Two-electron density-matrix bounds for trisilane (H₃SiSiH₂SiH₃) with Si2–H4 at 2.9 Å, (8e, 8o)

The model geometry is C2v, with these bond lengths in Å: Si1–Si2, Si2–Si3 2.31; Si1–H1, Si1–H2, Si3–H7, Si3–H8 1.47; Si1–H3, Si3–H6 1.46; Si2–H4, Si2–H5 1.47. Angles: Si3–Si2–Si1 116°, H4–Si2–Si1 109°, H3–Si1–Si2 114°, H1–Si1–Si2 112°. Dihedrals: H1–Si1–Si2–Si3 −59°, Si3–Si2–Si1–H3 180°, H4–Si2–Si1–H3 about −57°. From there Si2–H4 is set to 2.9 Å, the pieces moving rigidly. H is the Coulomb Hamiltonian of 8 electrons in the 8 natural orbitals of a ¹A′ CASSCF/6-31G solution, with 21 inner orbitals (12 a′, 9 a″) kept full. This finite model is defined by its integrals in double precision, and its lower bounds say nothing about the continuum.

Orbitals (Cs labels; main atomic weights):
1 (a′): σ(Si1–H3, Si3–H6); H3/H6 1s 50%, Si1/Si3 3p 38%
2 (a″): σ(Si1–H3, Si3–H6); H3/H6 1s 53%, Si1/Si3 3p 39%
3 (a′): σ(Si2–H5); H5 1s 51%, Si2 3p 37%
4 (a′): σ(Si2–H4); H4 1s 52%, Si2 3p 40%
5 (a′): σ*(Si2–H4); H4 1s 47%, Si2 3p 42%
6 (a′): σ*(Si2–H5); H5 1s 31%, Si2 3p 27%, H3/H6 1s 15%
7 (a′): σ*(Si–H); H3/H6 1s 30%, Si1/Si3 3p 20%, Si1/Si3 3s 14%
8 (a″): σ*(Si1–H3, Si3–H6); H3/H6 1s 44%, Si1/Si3 3p 40%

The determinant Φ with occupations |22220000⟩ lies at −871.0971 hartree. E is H's lowest singlet eigenvalue, in millihartree (mEh) from there, and −E will be called the correlation energy. How closely does each positivity condition bound E, and what does it forbid?

Energy bounds are rounded outwards (lower ones down, upper ones up). The gaps and percentages that follow come from the printed numbers, and are rounded down where marked ≥.

⟨H⟩ is linear in the one- and two-electron density matrices (the moments), so its minimum under conditions that every state obeys is a lower bound, here certified in interval arithmetic. The minimizing moments are called the optimum. With annihilators a, occupations n = a†a and their total N, ⟨B†B⟩ ≥ 0 for any linear combination B of monomials aa (D), a†a† (Q) or a†a (G). For aaa (T1) or a†aa (T2), the three-electron terms cancel in ⟨B†B + BB†⟩ ≥ 0. The moments are spin-invariant, and obey the sum rules ⟨X(N − 8)⟩ = ⟨XS_z⟩ = 0 for X = 1 or a†a. So the 8 electrons form 10 singlet and 18 triplet pairs, as do the 8 holes. The 616 distinct moments fill blocks of these sizes.
operators | A′ | A″
D, Q, spin 0 | 24 | 12
D, Q, spin 1 | 16 | 12
G, spin 0 | 40 | 24
G, spin 1 | 40 | 24
T1, spin 1/2 | 94 | 74
T1, spin 3/2 | 26 | 30
T2, spin 1/2 | 288 | 224
T2, spin 3/2 | 120 | 104

H couples Φ by V = 147 mEh to a function with occupations |22202000⟩ that lies Δ = 233 above it, so those two alone reach about Δ/2 − √(V² + Δ²/4) = −71. Full CI (924 ¹A′ functions) gives a state Ψ with the leading weights |22220000⟩ 0.784, |22202000⟩ 0.183, |11220011⟩ 0.0054, |22020200⟩ 0.0041, |22020110⟩ 0.0036, |11220101⟩ 0.0030 and occupations 1.979, 1.978, 1.976, 1.622, 0.379, 0.024, 0.022, 0.020. Ψ proves E ≤ −116.9617 and is numerically exact, so a lower bound's gap to that is its own slack. Among cheaper upper bounds, CISD (87 functions) gives −106.6, CISDT (299 functions) gives −106.8 and CISDTQ (625 functions) gives −116.75.

In the ladder, Pauli caps each spin orbital at one electron. An eigenvalue is the least value of a condition's mean square over B with coefficients of norm 1, and the last column has those below −10⁻⁵ of the next two conditions, at each optimum.
conditions | E ≥ | gap | gap over −E | seconds | eigenvalues
D | −2912 | 2795.0383 | 2390% | 0.1 | Q −3.0, G −12
D+Pauli | −1891 | 1774.0383 | 1517% | 0.1 | Q −1.0, G −6.0
DQ | −155.7 | 38.7383 | 33% | 0.1 | G −0.50, T1 −0.11
DG | −118.873 | 1.9113 | 1.6% | 0.3 | Q −0.050, T1 −0.049
DQG | −117.968 | 1.0063 | 0.86% | 0.3 | T1 −0.0050, T2 −0.0078
DQG+T1 | −117.0869 | 0.1252 | 0.11% | 0.6 | T2 −0.0013
DQG+T2 | −116.9660 | 0.0043 | 0.0037% | 5.1 | –
DQG+T1+T2 | −116.9656 | 0.0039 | 0.0033% | 5.3 | –

D alone lets orbital 2 [σ(Si1–H3, Si3–H6)] hold 3.91 electrons, and Pauli closes 37% of the D gap.

The D+Pauli optimum violates Q, for example on orbitals 2 [σ(Si1–H3, Si3–H6)] and 3 [σ(Si2–H5)]. For B = a†₂↑a†₃↓, B†B = (1−n₂↑)(1−n₃↓) = 1 − n₂↑ − n₃↓ + n₂↑n₃↓ has the rounded mean 0.000 in Ψ, but −0.939 in that optimum. In all, Q closes 98% of the D+Pauli gap. Imposing this inequality alone gives E ≥ −1836, or 3.2% of the gain from Q. All of Q on these 2 orbitals gives E ≥ −1543, or 20% of that gain.

The DQ optimum violates G, for example on orbitals 2 [σ(Si1–H3, Si3–H6)], 4 [σ(Si2–H4)], 5 [σ*(Si2–H4)] and 8 [σ*(Si1–H3, Si3–H6)]. Take B₁ = a†₅↓a₄↓, B₂ = a†₄↑a₅↑ and B₃ = a†₂↑a₈↑.
rounded mean of | Ψ | DQ
B₁†B₁ = n₄↓(1−n₅↓) = n₄↓ − n₄↓n₅↓ | 0.810 | 0.804
B₂†B₂ = (1−n₄↑)n₅↑ = n₅↑ − n₄↑n₅↑ | 0.189 | 0.196
B₃†B₃ = (1−n₂↑)n₈↑ = n₈↑ − n₂↑n₈↑ | 0.005 | 0.015
B₁†B₂ = a†₄↓a₅↓a†₄↑a₅↑ = a†₄↑a†₄↓a₅↓a₅↑ | −0.391 | −0.384
B₁†B₃ = a†₄↓a₅↓a†₂↑a₈↑ = −a†₂↑a†₄↓a₈↑a₅↓ | 0.003 | 0.118
B₂†B₃ = a†₅↑a₄↑a†₂↑a₈↑ = −a†₂↑a†₅↑a₈↑a₄↑ | −0.002 | 0.025
For B = B₁ + 2B₂ − 2B₃, the last column gives ⟨B†B⟩ = 0.804 + 4×0.196 + 4×0.015 − 4×0.384 − 4×0.118 − 8×0.025 = −0.560, against 0.026 in Ψ. In all, G closes 97% of the DQ gap. Imposing this 3×3 block alone gives E ≥ −153.4, or 6.1% of the gain from G. All of G on these 4 orbitals gives E ≥ −150.7, or 13% of that gain.

The DG optimum violates Q, for example on orbitals 3 [σ(Si2–H5)], 4 [σ(Si2–H4)] and 5 [σ*(Si2–H4)]. Take B₁ = a†₃↑a†₃↓ and B₂ = a†₄↑a†₅↓.
rounded mean of | Ψ | DG
B₁†B₁ = (1−n₃↑)(1−n₃↓) = 1 − n₃↑ − n₃↓ + n₃↑n₃↓ | 0.011 | 0.012
B₂†B₂ = (1−n₄↑)(1−n₅↓) = 1 − n₄↑ − n₅↓ + n₄↑n₅↓ | 0.000 | 0.001
B₁†B₂ = a₃↓a₃↑a†₄↑a†₅↓ = a†₄↑a†₅↓a₃↓a₃↑ | 0.000 | 0.022
In the last column the cross term's size exceeds the Cauchy–Schwarz limit √(0.012×0.001) = 0.003. For B = B₁ − B₂, ⟨B†B⟩ = 0.012 + 0.001 − 2×0.022 = −0.031, against 0.011 in Ψ. In all, Q closes 47% of the DG gap. Imposing this 2×2 block alone gives E ≥ −118.724, or 16% of the gain from Q. All of Q on these 3 orbitals gives E ≥ −118.204, or 74% of that gain.

The DQG optimum violates T1, for example on orbitals 3 [σ(Si2–H5)], 5 [σ*(Si2–H4)], 6 [σ*(Si2–H5)] and 7 [σ*(Si–H)]. Take B₁ = a₇↑a₅↑a₃↑ and B₂ = a₆↑a₅↑a₃↑ (braces are anticommutators).
rounded mean of | Ψ | DQG
{B₁†, B₁} = n₃↑n₅↑n₇↑ + (1−n₃↑)(1−n₅↑)(1−n₇↑) = 1 − n₃↑ − n₅↑ − n₇↑ + n₃↑n₅↑ + n₃↑n₇↑ + n₅↑n₇↑ | 0.0077 | 0.0056
{B₂†, B₂} = n₃↑n₅↑n₆↑ + (1−n₃↑)(1−n₅↑)(1−n₆↑) | 0.0036 | 0.0000
{B₁†, B₂} = [n₃↑n₅↑ − (1−n₃↑)(1−n₅↑)]a†₇↑a₆↑ = −(1 − n₃↑ − n₅↑)a†₇↑a₆↑ | 0.0052 | 0.0039
In the last column B₂ has a mean square of about zero, which by Cauchy–Schwarz leaves no room for such a cross term. For B = B₁ − 2B₂, ⟨B†B + BB†⟩ = 0.0056 + 4×0.0000 − 4×0.0039 = −0.0100, against 0.0013 in Ψ. In all, T1 closes 88% of the DQG gap. Imposing this 2×2 block alone gives E ≥ −117.931, or 4.2% of the gain from T1. All of T1 on these 4 orbitals gives E ≥ −117.828, or 16% of that gain.

The DQG optimum violates T2, for example on orbitals 3 [σ(Si2–H5)], 4 [σ(Si2–H4)], 6 [σ*(Si2–H5)] and 7 [σ*(Si–H)]. Take B₁ = a†₄↓a₇↑a₃↑ and B₂ = a†₄↓a₆↑a₃↑.
rounded mean of | Ψ | DQG
{B₁†, B₁} = n₃↑(1−n₄↓)n₇↑ + (1−n₃↑)n₄↓(1−n₇↑) = n₄↓ − n₃↑n₄↓ + n₃↑n₇↑ − n₄↓n₇↑ | 0.0078 | 0.0060
{B₂†, B₂} = n₃↑(1−n₄↓)n₆↑ + (1−n₃↑)n₄↓(1−n₆↑) | 0.0039 | 0.0003
{B₁†, B₂} = [n₃↑(1−n₄↓) − (1−n₃↑)n₄↓]a†₇↑a₆↑ = (n₃↑ − n₄↓)a†₇↑a₆↑ | 0.0051 | 0.0041
In the last column the cross term's size exceeds the Cauchy–Schwarz limit √(0.0060×0.0003) = 0.0013. For B = B₁ − 2B₂, ⟨B†B + BB†⟩ = 0.0060 + 4×0.0003 − 4×0.0041 = −0.0092, against 0.0030 in Ψ. In all, T2 closes 99.6% of the DQG gap. Imposing this 2×2 block alone gives E ≥ −117.938, or 3.0% of the gain from T2. All of T2 on these 4 orbitals gives E ≥ −117.874, or 9.4% of that gain.

T2 closes 97% of the DQG+T1 gap. Its eigenvalue −0.0013 at that optimum belongs to B = 0.39 a†₄↓a₅↓a₅↑ − 0.36 n₅↓a₄↑ − 0.35 n₅↑a₄↑ + 0.28 n₄↓a₄↑ − 0.26 a†₃↓a₅↓a₄↑ + …

The optima's moments, here and above, are uncertified. In this selection, n with no arrow counts both spins, and S is an orbital's spin.
rounded mean of | Ψ | DQG+T1+T2 | DQG+T1 | DQG | DQ
n₁ | 1.979 | 1.979 | 1.979 | 1.979 | 1.970
n₂ | 1.978 | 1.978 | 1.978 | 1.978 | 1.970
n₃ | 1.976 | 1.976 | 1.976 | 1.975 | 1.970
n₄ | 1.622 | 1.622 | 1.622 | 1.621 | 1.607
n₅ | 0.379 | 0.379 | 0.379 | 0.379 | 0.393
n₆ | 0.024 | 0.024 | 0.025 | 0.025 | 0.030
n₇ | 0.022 | 0.022 | 0.022 | 0.022 | 0.030
n₈ | 0.020 | 0.020 | 0.020 | 0.020 | 0.030
a†₅↑a†₅↓a₄↓a₄↑ | −0.391 | −0.391 | −0.391 | −0.391 | −0.384
a†₆↑a†₆↓a₃↓a₃↑ | −0.071 | −0.071 | −0.072 | −0.075 | −0.110
a†₈↑a†₈↓a₂↓a₂↑ | −0.050 | −0.050 | −0.050 | −0.052 | −0.091
S₁·S₂ | −0.008 | −0.008 | −0.008 | −0.007 | −0.012
S₆·S₇ | −0.006 | −0.006 | −0.005 | −0.003 | 0.000

So −116.9656 ≤ E ≤ −116.9617. CISD provably holds at least 106.6/117.968 ≥ 90.3% of the correlation energy by DQG, and 106.6/116.9656 ≥ 91.1% by DQG+T1+T2.